# A lower bound from separate bonds, with squares for the couplings between them: 5 electrons in 5 orbitals of CH₃CH₂···F···SiH₃ with F 1.37 Å from C2 and 3.86 Å from Si

The reacting complex CH₃CH₂···F···SiH₃, with F 1.37 Å from C2 and 3.86 Å from Si, in a straight line. Bond lengths in Å: C2–C3 1.52. We keep 5 electrons in 5 atom-centred combinations of ROHF/cc-pVDZ orbitals of the doublet, and freeze the other 38. They are 1 = sp(C2→C3), 2 = sp(C3→C2), 3 = sp(F→C2), 4 = sp(C2→F), 5 = sp(Si). Only the Coulomb integrals (pp|qq) and the larger exchange integrals (pq|pq) are kept, and the mean field of the others is included in h. Off-diagonal elements of h that are smaller than 20 millihartree are dropped.

H = Σ h_pq E_pq + ½ Σ (pq|rs) (E_pq E_rs − δ_qr E_ps), where E_pq = a†_p↑ a_q↑ + a†_p↓ a_q↓. It is defined by these rounded integrals, in units of 10 millihartree, with h_pq = h_qp and (pq|rs) = (qp|rs) = (rs|pq). Any others are zero.
h11 = −200, h22 = −165, h33 = −259, h44 = −204, h55 = −84, h12 = −43, h13 = −7, h14 = −4, h23 = −3, h24 = −4, h34 = −48
(11|11) = 81, (11|22) = 50, (11|33) = 40, (11|44) = 63, (11|55) = 11, (22|22) = 78, (22|33) = 27, (22|44) = 37, (22|55) = 10, (33|33) = 117, (33|44) = 54, (33|55) = 16, (44|44) = 74, (44|55) = 12, (55|55) = 42
(14|14) = 6

Proved bounds are rounded outwards, the gaps between them come from the printed numbers, and a number after “at most” is rounded up. Means, estimates and other approximate numbers below are rounded one at a time, so a list of them can miss its exact total in the last digit, and one that shows as zero may just be small. The bounds and gains that are used to compare choices come from unrounded coefficients, so a proof with rounded ones can differ from them. Choices that are combined are tuned again together, so their gains do not simply add.

The aim is to bound the lowest energy E of 5 electrons from below, while solving nothing larger than two orbitals. Write E12 for E_pq with p = 1 and q = 2, n1 = E11, T12 = E12 + E21, d1 = n1 (n1 − 1)/2 for double occupation, and |X|² = X†X.

An exchange integral K = (pq|pq) contributes −½ K n_p n_q − 2K S_p·S_q + K P_pq to H, where S_p is the spin in orbital p and P_pq = (E_pq² + E_qp²)/2 moves a pair. Between fragments, count its first term as part of the Coulomb repulsion.

## Choosing the fragments

Keep together pairs of orbitals that form bonds in the Hartree–Fock state, and give each fragment the number of electrons that it has there, rounded:
A: orbitals 1 and 2, joined by h12 = −43, with two electrons
B: orbitals 3 and 4, joined by h34 = −48, with two electrons
C: orbital 5, with one electron
Solving each bond in the mean field of the rest gives occupations near m = (1, 1, 1.4, 0.6, 1). The potential that these put on each orbital from the other fragments is (103, 70, 83, 109, 50.6). Measure each fragment's excess of electrons Q, and each bond's dipole D, from them:
QA = n1 + n2 − 2, QB = n3 + n4 − 2, QC = n5 − 1
DA = (n1 − n2)/2, DB = (n3 − n4)/2 − 0.4

Then, with the mean field's double counting as the constant,
H = −202.6 + HA + HB + HC + W − 7 T13 − 4 T14 − 3 T23 − 4 T24 − 12 S1·S4 + 6 P14
HA = −97 n1 − 95 n2 + 81 d1 + 78 d2 + 50 n1 n2 − 43 T12
HB = −176 n3 − 95 n4 + 117 d3 + 74 d4 + 54 n3 n4 − 48 T34
HC = −33.4 n5 + 42 d5
W = 41 QA QB + 10.5 QA QC − 15 QA DB + 14 QB QC + 18 QB DA + QC DA + 4 QC DB − 10 DA DB

## A trial state

Each bond's lowest singlet comes from a 3 × 3 matrix. With the electrons created in the order of their orbitals, up before down, the fragments' states are close to
φA = 42|20⟩ + 50|↑↓⟩ − 50|↓↑⟩ + 42|02⟩, with ⟨HA⟩ ≈ −214.51 and ⟨DA²⟩ ≈ 0.41
φB = 50|20⟩ + 37|↑↓⟩ − 37|↓↑⟩ + 19|02⟩, with ⟨HB⟩ ≈ −306.07 and ⟨DB²⟩ ≈ 0.37
φC = |↑⟩, with ⟨HC⟩ ≈ −33.40
From the unrounded means, their product Φ has an energy of about −756.58. Mixing in a little of what the couplings do to it, in amounts that are tuned numerically with the whole of H, gives
ψ = (1 + 0.04 DA DB + 0.02 E13 + 0.02 E14 + 0.01 E23 + 0.01 E41 + 0.02 E42) Φ
and summing exactly over its determinants shows that E ≤ −756.73.

## A first bound

Each T lies between −2 and 2, so the hops between fragments contribute at least −36. Each P_pq − 2 S_p·S_q is at least −1, as its two parts act on different occupations, so the exchange contributes at least −6. W has only cross terms, and since 2xy ≥ −x² − y², it becomes a sum of squares once enough of each Q² and D² is added. What is added is subtracted from that fragment's Hamiltonian. The amounts are tuned numerically. A Q² costs nothing so long as the fragment still prefers its own number of electrons, but a D² costs its mean value, so the tuning keeps those small.

Completing squares exactly, with the last Q eliminated, confirms that
W + 50.9 QA² + 45.9 QB² + 0.1 QC² + 7.3 DA² + 7.8 DB² ≥ 0.
Subtract from each fragment's Hamiltonian all the terms that were added for it to complete squares, and also μQ, with μ = −6, which changes nothing as the Q add up to zero. Its lowest levels with each number of electrons, rounded down, are then these.

| fragment | 0 | 1 | 2 | 3 | 4 |
| --- | --- | --- | --- | --- | --- |
| A | −215.60 | −197.74 | −217.62 | −198.23 | −216.60 |
| B | −196.85 | −251.44 | −308.96 | −296.66 | −307.85 |
| C | −6.10 | −33.40 | −18.90 | none | none |

Adding the lowest of each gives E ≥ −202.6 − 36 − 6 − 217.62 − 308.96 − 33.4 = −804.58.

The lower bound is at most 47.85 below the upper bound. Evaluating each nonnegative part in ψ shows where that slack lies.

| part | slack |
| --- | --- |
| the bound on the hops | 35.81 |
| the bound on the exchange | 6.00 |
| the quadratic form | 5.80 |
| fragment A, above its lowest level | 0.14 |
| fragment B, above its lowest level | 0.10 |
| fragment C, above its lowest level | 0.00 |

## What to improve

The couplings lower the energy from Φ to ψ by only about 0.15, as they act at second order, while this bound pays for them at first order. The cure is to use squares whose large part gives zero on Φ.

For the hops, it may help to use each bond's bonding and antibonding orbitals, which are nearly full and nearly empty unless the bond is stretched. Name them after the bond, with a star for antibonding. Before normalizing, simple ones are
A = (1, 1) and A* = (1, −1) on orbitals 1 and 2, with ⟨nA*⟩ ≈ 0.02 in φA
B = (4, 3) and B* = (3, −4) on orbitals 3 and 4, with ⟨nB*⟩ ≈ 0.02 in φB
Between the normalized orbitals, the hops are
−(64/√50) T(A, B) + (2/√50) T(A, B*) − (16/√50) T(A*, B) − (12/√50) T(A*, B*)

With the best coefficients, better squares would gain this much (computed, not proved).

| better squares for | gain |
| --- | --- |
| the hops as they stand | 21.91 |
| the hops in terms of bonding and antibonding orbitals | 35.17 |
| the exchange | 5.09 |
| the dipoles | 5.60 |

Combined with the exchange and the dipoles, the two ways of treating the hops would gain about 35.64 and 46.45 in all, when tuned together. Treat the hops in terms of bonding and antibonding orbitals, the exchange and the dipoles.

Besides rounding, two things can make a proof fall short: its tuning leaves safety margins, and it doesn't split a coupling between two fragments if either unrounded part would be under a fifth of it.

## Squares for the hops that Pauli's principle blocks

A hop τ T between two nearly full orbitals p and q can hardly act. Summing over spin, |α a_p† − τ a_q†|²/α = τ T_pq + α (2 − n_p) + (τ²/α)(2 − n_q), in which both new terms nearly vanish on Φ. Between two nearly empty orbitals, use |α a_p + τ a_q|²/α in the same way. With α tuned, and rounding up,
−(64/√50) T(A, B) + 8.85(2 − nA) + 9.26(2 − nB) ≥ 0
−(12/√50) T(A*, B*) + 1.77 nA* + 1.63 nB* ≥ 0

## Squares for the charge transfer

Let [Q > 0] and [Q < 0] project on too many and too few electrons in the fragment of orbital p. Removing an electron from p either starts from Q > 0 or ends at Q < 0, so, summing over spin,
|α a_p [Q > 0] + τ a_q|²/α + |α′ a_p† [Q < 0] − τ a_q†|²/α′ = τ T_pq + α n_p [Q > 0] + (τ²/α) n_q + α′ (2 − n_p) [Q < 0] + (τ²/α′)(2 − n_q).
The terms with α and α′ act only on ionized fragments, whose levels have room to come down. A hop's coefficient can be split into a part τ for each of its ends, to use the room in both fragments. With tuned values, and rounding up,
(2/√50) T(A, B*) + 1.5 nA [QA > 0] + 0.06 nB* + 6.7(2 − nA) [QA < 0] + 0.02(2 − nB*) ≥ 0
−(5/√50) T(A*, B) + 20 nA* [QA > 0] + 0.03 nB + 2.1(2 − nA*) [QA < 0] + 0.24(2 − nB) ≥ 0
−(11/√50) T(A*, B) + 3 nB [QB > 0] + 0.81 nA* + 46(2 − nB) [QB < 0] + 0.06(2 − nA*) ≥ 0

## Squares for the exchange

The spin S_p of one orbital in a bond turns the bond's singlet into its triplet. So does the anti-Hermitian spin current S_pq − S_qp, where S_pq = ½ a_p† σ a_q with σ the Pauli matrices. A combination Y of the two annihilates the singlet if, apart from its sign, the current's coefficient is the covalent amplitude divided by the sum of the ionic ones. Rounding that gives
Y1 = S1 − 0.6(S12 − S21)
Y4 = S4 + 0.54(S34 − S43)

For a spin S_r in another fragment, summing over components, |α Y_p + ½ τ S_r|²/α = τ S_p·S_r + α |Y_p|² + (τ²/4α) S_r², and α can grow until an excited level of p's fragment comes down to its ground state. With tuned values, and rounding up,
−5 S1·S4 + 28|Y1|² + 0.23 S4² ≥ 0
−7 S1·S4 + 43|Y4|² + 0.29 S1² ≥ 0

Removing a pair from orbital p, with b_p = a_p↓ a_p↑, either starts from Q > 0 in its fragment or ends at Q < −1. With brackets for the projectors on these, and e_p = 1 − n_p + d_p for an empty orbital, the squares |α b_p [Q > 0] + τ b_q|²/α + |α′ b_p† [Q < −1] + τ b_q†|²/α′ give, after rounding up,
2 P14 + 21 d1 [QA > 0] + 0.2 d4 + 32 e1 [QA < −1] + 0.13 e4 ≥ 0
4 P14 + 43 d4 [QB > 0] + 0.38 d1 + 61 e4 [QB < −1] + 0.27 e1 ≥ 0

## Squares for the dispersion

Give half of each product of two dipoles to each of its bonds. The terms of W with a dipole are then Σ D V, where the fields are
VA = 18 QB + QC − 5 DB
VB = −15 QA + 4 QC − 5 DA
D doesn't vanish on a bond's state φ, but the anti-Hermitian current E_pq − E_qp excites φ in nearly the same way. So R = D + y (E_pq − E_qp) nearly annihilates it, when y minimizes the length of Rφ:
RA = DA − 0.42(E12 − E21), with ⟨|RA|²⟩ ≈ 0.000 in φA
RB = DB − 0.4(E34 − E43), with ⟨|RB|²⟩ ≈ 0.004 in φB
The current drops out of the cross term of the square w |R + V/2w|² = w |R|² + D V + V²/4w, because it commutes with V. That replaces D V by −V²/4w, a polarization energy, and subtracts w |R|² from the bond's Hamiltonian. So w can grow until that brings one of the bond's other levels down to φ. Tuning all the coefficients together gives w = 38.4 for A and w = 21.2 for B. What is left of W is its terms with two Q, which we call W′.

## The improved bound

Completing squares exactly, with the last Q eliminated, confirms that
W′ − VA²/153.6 − VB²/84.8 + 30.1 QA² + 25.7 QB² + 0.1 QC² + 0.5 DA² + 0.3 DB² ≥ 0.
Subtract from each fragment's Hamiltonian all the terms that were added for it to complete squares, and also μQ, with μ = −13, which changes nothing as the Q add up to zero. Its lowest levels with each number of electrons, rounded down, are then these.

| fragment | 0 | 1 | 2 | 3 | 4 |
| --- | --- | --- | --- | --- | --- |
| A | −214.09 | −214.85 | −215.31 | −212.32 | −188.94 |
| B | −304.41 | −305.64 | −306.83 | −305.57 | −267.88 |
| C | −13.10 | −33.40 | −11.90 | none | none |

Adding the lowest of each gives E ≥ −202.6 − 215.31 − 306.83 − 33.4 = −758.14.

The lower bound is at most 1.41 below the upper bound. Evaluating each nonnegative part in ψ shows where that slack lies.

| part | slack |
| --- | --- |
| the squares for T(A, B) | 0.26 |
| the squares for T(A, B*) | 0.03 |
| the squares for T(A*, B) | 0.10 |
| the squares for T(A*, B*) | 0.05 |
| the squares for S1·S4 | 0.23 |
| the squares for P14 | 0.22 |
| the square with RA | 0.02 |
| the square with RB | 0.15 |
| the quadratic form | 0.14 |
| fragment A, above its lowest level | 0.06 |
| fragment B, above its lowest level | 0.14 |
| fragment C, above its lowest level | 0.00 |
| rounding of the total and of the rows above | 0.01 |

## Result

So −758.14 ≤ E ≤ −756.73 is proved for this Hamiltonian. The window is 1.41 wide (about 14 millihartree). Diagonalizing in floating point gives E ≈ −756.82, which isn't part of the proof.

# The same method for 5 electrons in 5 orbitals of CH₃CH₂···F···SiH₃ with F 1.43 Å from C2 and 2.88 Å from Si

The reacting complex CH₃CH₂···F···SiH₃, with F 1.43 Å from C2 and 2.88 Å from Si, in a straight line. Bond lengths in Å: C2–C3 1.52. We keep 5 electrons in 5 atom-centred combinations of ROHF/cc-pVDZ orbitals of the doublet, and freeze the other 38. They are 1 = sp(C2→C3), 2 = sp(C3→C2), 3 = sp(F→C2), 4 = sp(C2→F), 5 = sp(Si). Only the Coulomb integrals (pp|qq) and the larger exchange integrals (pq|pq) are kept, and the mean field of the others is included in h.

H = Σ h_pq E_pq + ½ Σ (pq|rs) (E_pq E_rs − δ_qr E_ps), where E_pq = a†_p↑ a_q↑ + a†_p↓ a_q↓. It is defined by these rounded integrals, in units of 10 millihartree, with h_pq = h_qp and (pq|rs) = (qp|rs) = (rs|pq). Any others are zero.
h11 = −201, h22 = −166, h33 = −258, h44 = −205, h55 = −96, h12 = −43, h13 = −7, h14 = −5, h23 = −3, h24 = −3, h34 = −42, h35 = 5, h45 = −2
(11|11) = 81, (11|22) = 50, (11|33) = 38, (11|44) = 63, (11|55) = 14, (22|22) = 78, (22|33) = 26, (22|44) = 37, (22|55) = 12, (33|33) = 114, (33|44) = 52, (33|55) = 22, (44|44) = 73, (44|55) = 15, (55|55) = 42
(14|14) = 6

The aim is to bound the lowest energy E of 5 electrons from below, while solving nothing larger than two orbitals.

## Choosing the fragments

Keep together pairs of orbitals that form bonds in the Hartree–Fock state, and give each fragment the number of electrons that it has there, rounded:
A: orbitals 1 and 2, joined by h12 = −43, with two electrons
B: orbitals 3 and 4, joined by h34 = −42, with two electrons
C: orbital 5, with one electron
Solving each bond in the mean field of the rest gives occupations near m = (1, 1, 1.4, 0.6, 1). The potential that these put on each orbital from the other fragments is (103.2, 70.6, 86, 112, 65.8). Measure each fragment's excess of electrons Q, and each bond's dipole D, from them:
QA = n1 + n2 − 2, QB = n3 + n4 − 2, QC = n5 − 1
DA = (n1 − n2)/2, DB = (n3 − n4)/2 − 0.4

Then, with the mean field's double counting as the constant,
H = −213.6 + HA + HB + HC + W − 7 T13 − 5 T14 − 3 T23 − 3 T24 + 5 T35 − 2 T45 − 12 S1·S4 + 6 P14
HA = −97.8 n1 − 95.4 n2 + 81 d1 + 78 d2 + 50 n1 n2 − 43 T12
HB = −172 n3 − 93 n4 + 114 d3 + 73 d4 + 52 n3 n4 − 42 T34
HC = −30.2 n5 + 42 d5
W = 40.25 QA QB + 13 QA QC − 16.5 QA DB + 18.5 QB QC + 17.5 QB DA + 2 QC DA + 7 QC DB − 11 DA DB

## A trial state

Each bond's lowest singlet comes from a 3 × 3 matrix. With the electrons created in the order of their orbitals, up before down, the fragments' states are close to
φA = 43|20⟩ + 50|↑↓⟩ − 50|↓↑⟩ + 42|02⟩, with ⟨HA⟩ ≈ −215.71 and ⟨DA²⟩ ≈ 0.42
φB = 50|20⟩ + 36|↑↓⟩ − 36|↓↑⟩ + 17|02⟩, with ⟨HB⟩ ≈ −290.83 and ⟨DB²⟩ ≈ 0.35
φC = |↑⟩, with ⟨HC⟩ ≈ −30.20
From the unrounded means, their product Φ has an energy of about −750.34. Mixing in a little of what the couplings do to it, in amounts that are tuned numerically with the whole of H, gives
ψ = (1 + 0.05 DA DB + 0.03 E13 + 0.03 E14 − 0.05 E35 + 0.02 E41 + 0.02 E42 + 0.05 E45 − 0.03 E53 − 0.02 E54) Φ
and summing exactly over its determinants shows that E ≤ −750.99.

## A first bound

Each T lies between −2 and 2, so the hops between fragments contribute at least −50. Each P_pq − 2 S_p·S_q is at least −1, as its two parts act on different occupations, so the exchange contributes at least −6.

Completing squares exactly, with the last Q eliminated, confirms that
W + 51 QA² + 42.5 QB² + 18.3 QC² + 7.6 DA² + 9.1 DB² ≥ 0.
Subtract from each fragment's Hamiltonian all the terms that were added for it to complete squares, and also μQ, with μ = −7, which changes nothing as the Q add up to zero. Its lowest levels with each number of electrons, rounded down, are then these.

| fragment | 0 | 1 | 2 | 3 | 4 |
| --- | --- | --- | --- | --- | --- |
| A | −218.00 | −199.52 | −218.95 | −199.21 | −217.40 |
| B | −185.46 | −240.96 | −294.09 | −283.96 | −292.46 |
| C | −25.30 | −30.20 | −29.70 | none | none |

Adding the lowest of each gives E ≥ −213.6 − 50 − 6 − 218.95 − 294.09 − 30.2 = −812.84.

The lower bound is at most 61.85 below the upper bound.

| part | slack |
| --- | --- |
| the bound on the hops | 48.73 |
| the bound on the exchange | 6.01 |
| the quadratic form | 6.60 |
| fragment A, above its lowest level | 0.15 |
| fragment B, above its lowest level | 0.34 |
| fragment C, above its lowest level | 0.02 |

## What to improve

The couplings lower the energy from Φ to ψ by only about 0.65, as they act at second order, while this bound pays for them at first order.

For the hops, it may help to use each bond's bonding and antibonding orbitals, which are nearly full and nearly empty unless the bond is stretched. Before normalizing, simple ones are
A = (1, 1) and A* = (1, −1) on orbitals 1 and 2, with ⟨nA*⟩ ≈ 0.01 in φA
B = (4, 3) and B* = (3, −4) on orbitals 3 and 4, with ⟨nB*⟩ ≈ 0.02 in φB
Between the normalized orbitals, the hops are
−(64/√50) T(A, B) + (2/√50) T(A, B*) − (22/√50) T(A*, B) − (4/√50) T(A*, B*) + 2.8 T(B, 5) + 4.6 T(B*, 5)

With the best coefficients, better squares would gain this much (computed, not proved).

| better squares for | gain |
| --- | --- |
| the hops as they stand | 27.55 |
| the hops in terms of bonding and antibonding orbitals | 44.97 |
| the exchange | 5.09 |
| the dipoles | 6.07 |

Combined with the exchange and the dipoles, the two ways of treating the hops would gain about 42.16 and 57.46 in all, when tuned together. Treat the hops in terms of bonding and antibonding orbitals, the exchange and the dipoles.

## Squares for the hops that Pauli's principle blocks

With α tuned, and rounding up,
−(64/√50) T(A, B) + 10.1(2 − nA) + 8.12(2 − nB) ≥ 0
−(4/√50) T(A*, B*) + 0.72 nA* + 0.45 nB* ≥ 0

## Squares for the charge transfer

With tuned values, and rounding up,
(2/√50) T(A, B*) + 0.87 nA [QA > 0] + 0.1 nB* + 2.9(2 − nA) [QA < 0] + 0.03(2 − nB*) ≥ 0
−(22/√50) T(A*, B) + 37 nA* [QA > 0] + 0.27 nB + 4.82(2 − nA*) [QA < 0] + 2.01(2 − nB) ≥ 0
2.8 T(B, 5) + 16 n5 [QC > 0] + 0.49 nB + 3.71(2 − n5) [QC < 0] + 2.12(2 − nB) ≥ 0
4.6 T(B*, 5) + 29 nB* [QB > 0] + 0.73 n5 + 21(2 − nB*) [QB < 0] + 1.01(2 − n5) ≥ 0

## Squares for the exchange

The spin S_p of one orbital in a bond turns the bond's singlet into its triplet. So does the anti-Hermitian spin current S_pq − S_qp, where S_pq = ½ a_p† σ a_q with σ the Pauli matrices. A combination Y of the two annihilates the singlet if, apart from its sign, the current's coefficient is the covalent amplitude divided by the sum of the ionic ones. Rounding that gives
Y1 = S1 − 0.59(S12 − S21)
Y4 = S4 + 0.54(S34 − S43)

With tuned values, and rounding up,
−6 S1·S4 + 16|Y1|² + 0.57 S4² ≥ 0
−6 S1·S4 + 19|Y4|² + 0.48 S1² ≥ 0

Removing a pair from orbital p, with b_p = a_p↓ a_p↑, either starts from Q > 0 in its fragment or ends at Q < −1. With brackets for the projectors on these, and e_p = 1 − n_p + d_p for an empty orbital, the squares |α b_p [Q > 0] + τ b_q|²/α + |α′ b_p† [Q < −1] + τ b_q†|²/α′ give
3 P14 + 11 d1 [QA > 0] + 0.82 d4 + 30 e1 [QA < −1] + 0.3 e4 ≥ 0
3 P14 + 15 d4 [QB > 0] + 0.6 d1 + 80 e4 [QB < −1] + 0.12 e1 ≥ 0

## Squares for the dispersion

The terms of W with a dipole are then Σ D V, where the fields are
VA = 17.5 QB + 2 QC − 5.5 DB
VB = −16.5 QA + 7 QC − 5.5 DA
D doesn't vanish on a bond's state φ, but the anti-Hermitian current E_pq − E_qp excites φ in nearly the same way. So R = D + y (E_pq − E_qp) nearly annihilates it, when y minimizes the length of Rφ:
RA = DA − 0.42(E12 − E21), with ⟨|RA|²⟩ ≈ 0.000 in φA
RB = DB − 0.38(E34 − E43), with ⟨|RB|²⟩ ≈ 0.005 in φB
Tuning all the coefficients together gives w = 37.6 for A and w = 27.2 for B.

## The improved bound

Completing squares exactly, with the last Q eliminated, confirms that
W′ − VA²/150.4 − VB²/108.8 + 26.2 QA² + 23.6 QB² + 0.6 DA² + 0.5 DB² ≥ 0.
Subtract from each fragment's Hamiltonian all the terms that were added for it to complete squares, and also μQ, with μ = −22, which changes nothing as the Q add up to zero. Its lowest levels with each number of electrons, rounded down, are then these.

| fragment | 0 | 1 | 2 | 3 | 4 |
| --- | --- | --- | --- | --- | --- |
| A | −214.56 | −215.80 | −216.53 | −213.20 | −176.98 |
| B | −289.70 | −291.74 | −293.52 | −292.47 | −266.28 |
| C | −31.44 | −31.94 | −29.86 | none | none |

Adding the lowest of each gives E ≥ −213.6 − 216.53 − 293.52 − 31.94 = −755.59.

The lower bound is at most 4.60 below the upper bound.

| part | slack |
| --- | --- |
| the squares for T(A, B) | 0.30 |
| the squares for T(A, B*) | 0.04 |
| the squares for T(A*, B) | 0.30 |
| the squares for T(A*, B*) | 0.02 |
| the squares for T(B, 5) | 0.93 |
| the squares for T(B*, 5) | 1.39 |
| the squares for S1·S4 | 0.48 |
| the squares for P14 | 0.38 |
| the square with RA | 0.03 |
| the square with RB | 0.21 |
| the quadratic form | 0.27 |
| fragment A, above its lowest level | 0.09 |
| fragment B, above its lowest level | 0.15 |
| fragment C, above its lowest level | 0.01 |

## Result

So −755.59 ≤ E ≤ −750.99 is proved for this Hamiltonian. The window is 4.60 wide (about 46 millihartree). Diagonalizing in floating point gives E ≈ −751.12, which isn't part of the proof.

# The same method for 5 electrons in 5 orbitals of CH₃CH₂···F···SiH₃ with F 1.56 Å from C2 and 2.37 Å from Si

The reacting complex CH₃CH₂···F···SiH₃, with F 1.56 Å from C2 and 2.37 Å from Si, in a straight line. Bond lengths in Å: C2–C3 1.52. We keep 5 electrons in 5 atom-centred combinations of ROHF/cc-pVDZ orbitals of the doublet, and freeze the other 38. They are 1 = sp(C2→C3), 2 = sp(C3→C2), 3 = sp(F→C2), 4 = sp(C2→F), 5 = sp(Si). Only the Coulomb integrals (pp|qq) and the larger exchange integrals (pq|pq) are kept, and the mean field of the others is included in h.

H = Σ h_pq E_pq + ½ Σ (pq|rs) (E_pq E_rs − δ_qr E_ps), where E_pq = a†_p↑ a_q↑ + a†_p↓ a_q↓. It is defined by these rounded integrals, in units of 10 millihartree, with h_pq = h_qp and (pq|rs) = (qp|rs) = (rs|pq). Any others are zero.
h11 = −200, h22 = −165, h33 = −245, h44 = −200, h55 = −102, h12 = −42, h13 = −6, h14 = −5, h23 = −3, h24 = −2, h34 = −31, h35 = 9, h45 = −2
(11|11) = 81, (11|22) = 50, (11|33) = 35, (11|44) = 62, (11|55) = 15, (22|22) = 79, (22|33) = 25, (22|44) = 37, (22|55) = 13, (33|33) = 107, (33|44) = 47, (33|55) = 27, (44|44) = 71, (44|55) = 17, (55|55) = 41
(14|14) = 6

The aim is to bound the lowest energy E of 5 electrons from below, while solving nothing larger than two orbitals.

## Choosing the fragments

Keep together pairs of orbitals that form bonds in the Hartree–Fock state, and give each fragment the number of electrons that it has there, rounded:
A: orbitals 1 and 2, joined by h12 = −42, with two electrons
B: orbitals 3 and 4, joined by h34 = −31, with two electrons
C: orbital 5, with one electron
Solving each bond in the mean field of the rest gives occupations near m = (1, 1, 1.4, 0.6, 1). The potential that these put on each orbital from the other fragments is (99.4, 70.2, 87, 113, 76). Measure each fragment's excess of electrons Q, and each bond's dipole D, from them:
QA = n1 + n2 − 2, QB = n3 + n4 − 2, QC = n5 − 1
DA = (n1 − n2)/2, DB = (n3 − n4)/2 − 0.4

Then, with the mean field's double counting as the constant,
H = −217.6 + HA + HB + HC + W − 6 T13 − 5 T14 − 3 T23 − 2 T24 + 9 T35 − 2 T45 − 12 S1·S4 + 6 P14
HA = −100.6 n1 − 94.8 n2 + 81 d1 + 79 d2 + 50 n1 n2 − 42 T12
HB = −158 n3 − 87 n4 + 107 d3 + 71 d4 + 47 n3 n4 − 31 T34
HC = −26 n5 + 41 d5
W = 39 QA QB + 14 QA QC − 18 QA DB + 22 QB QC + 16 QB DA + 2 QC DA + 10 QC DB − 12 DA DB

## A trial state

Each bond's lowest singlet comes from a 3 × 3 matrix. With the electrons created in the order of their orbitals, up before down, the fragments' states are close to
φA = 44|20⟩ + 50|↑↓⟩ − 50|↓↑⟩ + 40|02⟩, with ⟨HA⟩ ≈ −215.82 and ⟨DA²⟩ ≈ 0.41
φB = 50|20⟩ + 36|↑↓⟩ − 36|↓↑⟩ + 15|02⟩, with ⟨HB⟩ ≈ −253.72 and ⟨DB²⟩ ≈ 0.33
φC = |↑⟩, with ⟨HC⟩ ≈ −26.00
From the unrounded means, their product Φ has an energy of about −713.16. Mixing in a little of what the couplings do to it, in amounts that are tuned numerically with the whole of H, gives
ψ = (1 + 0.06 DA DB + 0.02 E13 + 0.03 E14 − 0.12 E35 + 0.02 E41 + 0.02 E42 + 0.1 E45 − 0.06 E53 − 0.05 E54) Φ
and summing exactly over its determinants shows that E ≤ −714.93.

## A first bound

Each T lies between −2 and 2, so the hops between fragments contribute at least −54. Each P_pq − 2 S_p·S_q is at least −1, as its two parts act on different occupations, so the exchange contributes at least −6.

Completing squares exactly, with the last Q eliminated, confirms that
W + 50.6 QA² + 36.4 QB² + 17.9 QC² + 7.8 DA² + 10.6 DB² ≥ 0.
Subtract from each fragment's Hamiltonian all the terms that were added for it to complete squares, and also μQ, with μ = −8, which changes nothing as the Q add up to zero. Its lowest levels with each number of electrons, rounded down, are then these.

| fragment | 0 | 1 | 2 | 3 | 4 |
| --- | --- | --- | --- | --- | --- |
| A | −218.40 | −200.35 | −219.14 | −199.70 | −217.20 |
| B | −163.30 | −215.28 | −257.30 | −250.97 | −255.30 |
| C | −25.90 | −26.00 | −20.90 | none | none |

Adding the lowest of each gives E ≥ −217.6 − 54 − 6 − 219.14 − 257.3 − 26 = −780.04.

The lower bound is at most 65.11 below the upper bound.

| part | slack |
| --- | --- |
| the bound on the hops | 50.85 |
| the bound on the exchange | 6.01 |
| the quadratic form | 7.49 |
| fragment A, above its lowest level | 0.17 |
| fragment B, above its lowest level | 0.56 |
| fragment C, above its lowest level | 0.03 |

## What to improve

The couplings lower the energy from Φ to ψ by only about 1.77, as they act at second order, while this bound pays for them at first order.

For the hops, it may help to use each bond's bonding and antibonding orbitals, which are nearly full and nearly empty unless the bond is stretched. Before normalizing, simple ones are
A = (1, 1) and A* = (1, −1) on orbitals 1 and 2, with ⟨nA*⟩ ≈ 0.02 in φA
B = (4, 3) and B* = (3, −4) on orbitals 3 and 4, with ⟨nB*⟩ ≈ 0.04 in φB
Between the normalized orbitals, the hops are
−(57/√50) T(A, B) + (1/√50) T(A, B*) − (21/√50) T(A*, B) + (3/√50) T(A*, B*) + 6 T(B, 5) + 7 T(B*, 5)

With the best coefficients, better squares would gain this much (computed, not proved).

| better squares for | gain |
| --- | --- |
| the hops as they stand | 25.32 |
| the hops in terms of bonding and antibonding orbitals | 41.44 |
| the exchange | 4.94 |
| the dipoles | 6.17 |

Combined with the exchange and the dipoles, the two ways of treating the hops would gain about 39.63 and 53.52 in all, when tuned together. Treat the hops in terms of bonding and antibonding orbitals, the exchange and the dipoles.

## Squares for the hops that Pauli's principle blocks

With α tuned, and rounding up,
−(57/√50) T(A, B) + 12.4(2 − nA) + 5.25(2 − nB) ≥ 0
(3/√50) T(A*, B*) + 0.72 nA* + 0.25 nB* ≥ 0

## Squares for the charge transfer

With tuned values, and rounding up,
(1/√50) T(A, B*) + 0.58 nA [QA > 0] + 0.04 nB* + 1.3(2 − nA) [QA < 0] + 0.02(2 − nB*) ≥ 0
−(21/√50) T(A*, B) + 28 nA* [QA > 0] + 0.32 nB + 7.2(2 − nA*) [QA < 0] + 1.23(2 − nB) ≥ 0
6 T(B, 5) + 14.2 n5 [QC > 0] + 2.54 nB + 4.23(2 − n5) [QC < 0] + 8.52(2 − nB) ≥ 0
7 T(B*, 5) + 22.7 nB* [QB > 0] + 2.16 n5 + 17.1(2 − nB*) [QB < 0] + 2.87(2 − n5) ≥ 0

## Squares for the exchange

The spin S_p of one orbital in a bond turns the bond's singlet into its triplet. So does the anti-Hermitian spin current S_pq − S_qp, where S_pq = ½ a_p† σ a_q with σ the Pauli matrices. A combination Y of the two annihilates the singlet if, apart from its sign, the current's coefficient is the covalent amplitude divided by the sum of the ionic ones. Rounding that gives
Y1 = S1 − 0.6(S12 − S21)

With tuned values, and rounding up,
−12 S1·S4 + 27|Y1|² + 1.34 S4² ≥ 0

Removing a pair from orbital p, with b_p = a_p↓ a_p↑, either starts from Q > 0 in its fragment or ends at Q < −1. With brackets for the projectors on these, and e_p = 1 − n_p + d_p for an empty orbital, the squares |α b_p [Q > 0] + τ b_q|²/α + |α′ b_p† [Q < −1] + τ b_q†|²/α′ give
6 P14 + 18.6 d1 [QA > 0] + 1.94 d4 + 54 e1 [QA < −1] + 0.67 e4 ≥ 0

## Squares for the dispersion

The terms of W with a dipole are then Σ D V, where the fields are
VA = 16 QB + 2 QC − 6 DB
VB = −18 QA + 10 QC − 6 DA
D doesn't vanish on a bond's state φ, but the anti-Hermitian current E_pq − E_qp excites φ in nearly the same way. So R = D + y (E_pq − E_qp) nearly annihilates it, when y minimizes the length of Rφ:
RA = DA − 0.42(E12 − E21), with ⟨|RA|²⟩ ≈ 0.002 in φA
RB = DB − 0.37(E34 − E43), with ⟨|RB|²⟩ ≈ 0.009 in φB
Tuning all the coefficients together gives w = 29.4 for A and w = 28.5 for B.

## The improved bound

Completing squares exactly, with the last Q eliminated, confirms that
W′ − VA²/117.6 − VB²/114 + 22.3 QA² + 24.3 QB² + 1.7 QC² + 1.1 DA² + 0.9 DB² ≥ 0.
Subtract from each fragment's Hamiltonian all the terms that were added for it to complete squares, and also μQ, with μ = −15, which changes nothing as the Q add up to zero. Its lowest levels with each number of electrons, rounded down, are then these.

| fragment | 0 | 1 | 2 | 3 | 4 |
| --- | --- | --- | --- | --- | --- |
| A | −215.00 | −215.98 | −216.69 | −213.05 | −167.20 |
| B | −196.82 | −261.56 | −261.78 | −261.14 | −249.55 |
| C | −30.90 | −31.03 | −30.42 | none | none |

Adding the lowest of each gives E ≥ −217.6 − 216.69 − 261.78 − 31.03 = −727.1.

The lower bound is at most 12.17 below the upper bound.

| part | slack |
| --- | --- |
| the squares for T(A, B) | 0.38 |
| the squares for T(A, B*) | 0.03 |
| the squares for T(A*, B) | 0.46 |
| the squares for T(A*, B*) | 0.03 |
| the squares for T(B, 5) | 4.92 |
| the squares for T(B*, 5) | 3.71 |
| the squares for S1·S4 | 0.51 |
| the squares for P14 | 0.42 |
| the square with RA | 0.13 |
| the square with RB | 0.37 |
| the quadratic form | 0.56 |
| fragment A, above its lowest level | 0.18 |
| fragment B, above its lowest level | 0.45 |
| fragment C, above its lowest level | 0.01 |
| rounding of the total and of the rows above | 0.01 |

## Result

So −727.10 ≤ E ≤ −714.93 is proved for this Hamiltonian. The window is 12.17 wide (about 122 millihartree). Diagonalizing in floating point gives E ≈ −715.18, which isn't part of the proof.